Lowest energy at 2 flux quanta per cell in a square lattice with plane group p4mm

A spinless charge in the infinite plane has H = (−i∇ − A)² + V, with

V = 0.2 C₁ − 0.2 C₂ + 0.05 C₃
C₁ = cos x + cos y
C₂ = cos x cos y
C₃ = cos 2x + cos 2y

Lengths are in units of a/2π and energies of (2πħ/a)²/2m, for a square of side a. Reciprocal vectors G = (h, j) have integer entries, and |G|² = h² + j². The field B = curl A is uniform, and B times the cell's area is 2π × 2. Bound the bottom E₀ of the spectrum.

Bounds are rounded outwards (lower ones down, upper ones up) unless marked ≈, and the factors exp(−X/2) and √(1 − exp(−X)) below are rounded up. Percentages come from the printed numbers.

The cell's area is 4π², so B ≈ 0.31830989, and without V the Landau levels are (2n + 1)B. Term by term V ≥ −(0.2×2 + 0.2×1 + 0.05×2) = −0.7, and subdividing the cell proves V ≥ v = −0.501. Hence E₀ ≥ B + v ≥ −0.183. By the diamagnetic inequality, E₀ is also at least its value with no field, which plane waves put above −0.051. To mix the two, let K = (−i∇ − A)² ≥ B and write H = 0.6K + (0.4K + V). The bracket is at least the bottom of −0.4∇² + V, which plane waves put above −0.130. So E₀ ≥ 0.6B − 0.130 ≥ 0.060, better than either.

Let P project on the lowest Landau level. It turns a wave exp(iG·r) into exp(−X/2) times a unitary, with X = |G|²/2B. These are the waves of V and V²:

wave | G² | sum of coefficients' sizes ≤ | X | exp(−X/2) ≤
C₁ | 1 | 2 | 1.571 | 0.456
C₂ | 2 | 1 | 3.142 | 0.208
C₃ | 4 | 2 | 6.28 | 0.044
C₄ = cos 2x cos y + cos x cos 2y | 5 | 2 | 7.85 | 0.020
C₅ = cos 2x cos 2y | 8 | 1 | 12.6 | 0.002
C₆ = cos 3x + cos 3y | 9 | 2 | 14.1 | 0.001
C₇ = cos 3x cos y + cos x cos 3y | 10 | 2 | 15.7 | 0.001
C₈ = cos 4x + cos 4y | 16 | 2 | 25.1 | 0.001

So ‖PVP‖ ≤ 0.4×0.456 + 0.2×0.208 + 0.1×0.044 = 0.2284. Each wave leaks out of the level with amplitude √(1 − exp(−X)), so the squared coupling to higher levels is at most (0.4×0.891 + 0.2×0.979 + 0.1×1)² ≤ 0.4254. It's also at most ‖PV²P‖, and
V² = 0.0525 − 0.03 C₁ + 0.06 C₂ + 0.03 C₃ − 0.02 C₄ + 0.015 C₅ + 0.01 C₆ − 0.01 C₇ + 0.00125 C₈
makes that at most 0.0525 + 0.06×0.456 + 0.06×0.208 + 0.06×0.044 + 0.04×0.02 + 0.015×0.002 + 0.02×0.001 + 0.02×0.001 + 0.0025×0.001 ≤ 0.0959. The two blocks of H are at least B − 0.2284 ≥ 0.0899 and 3B + v ≥ 0.4539. The 2×2 matrix with that diagonal and squared coupling 0.0959 gives E₀ ≥ −0.088, which is no improvement. From above, the level's Gaussian state damps each wave by exp(−X). Centred at (1, 1)π, where C₁ ≈ −2.00, C₂ ≈ 1.00 and C₃ ≈ 2.00, it gives E₀ ≤ 0.227.

The unitaries for (1, 0) and (0, 1) commute up to exp(±2πi × 1/2), so they reduce to 2×2 clock and shift matrices, times phases exp(iθ₁) and exp(iθ₂). Now let P keep N levels. At each θ, Ritz's method gives an upper bound. Any E < (2N + 1)B + v is a lower one if no eigenvalue falls below it on subtracting [PV²P − (PVP)²]/[(2N + 1)B + v − E] (Schur). The best state's energy is stationary in θ, so a grid of half-spacing δ misses it by at most ½Σ|V(G)|(|h| + |j|)²δ² ≈ 0.800δ², an allowance that the lower bounds include.

N | (2N + 1)B + v | E₀ ≥ | E₀ ≤ | width/(B − E₀) | allowance for θ | time
1 | 0.45 | 0.048 | 0.194 | 87% | 0.00068 | 0.6 s
2 | 1.09 | 0.132 | 0.189 | 34% | 0.00068 | 0.6 s
4 | 2.36 | 0.1506 | 0.1528 | 1.3% | 8.4×10⁻⁶ | 1.1 s
8 | 4.91 | 0.151276 | 0.151348 | 0.043% | 8.4×10⁻⁶ | 1.4 s
32 | 20.19 | 0.1512999 | 0.1513084 | 0.0051% | 8.4×10⁻⁶ | 5.0 s

So 0.1512999 ≤ E₀ ≤ 0.1513084, and the lattice lowers the energy by between 0.1670014 and 0.1670100. The lowest level's upper bound alone finds 74% of the proved 0.1670014. At other fields:

flux quanta | B | E₀ | B − E₀
0 | 0 | [−0.051, −0.050] | [0.050, 0.051]
1 | 0.1592 | [0.040, 0.041] | [0.118, 0.120]
2 | 0.31830989 | [0.1512999, 0.1513084] | [0.1670014, 0.1670100]
4 | 0.6366 | [0.386, 0.387] | [0.249, 0.251]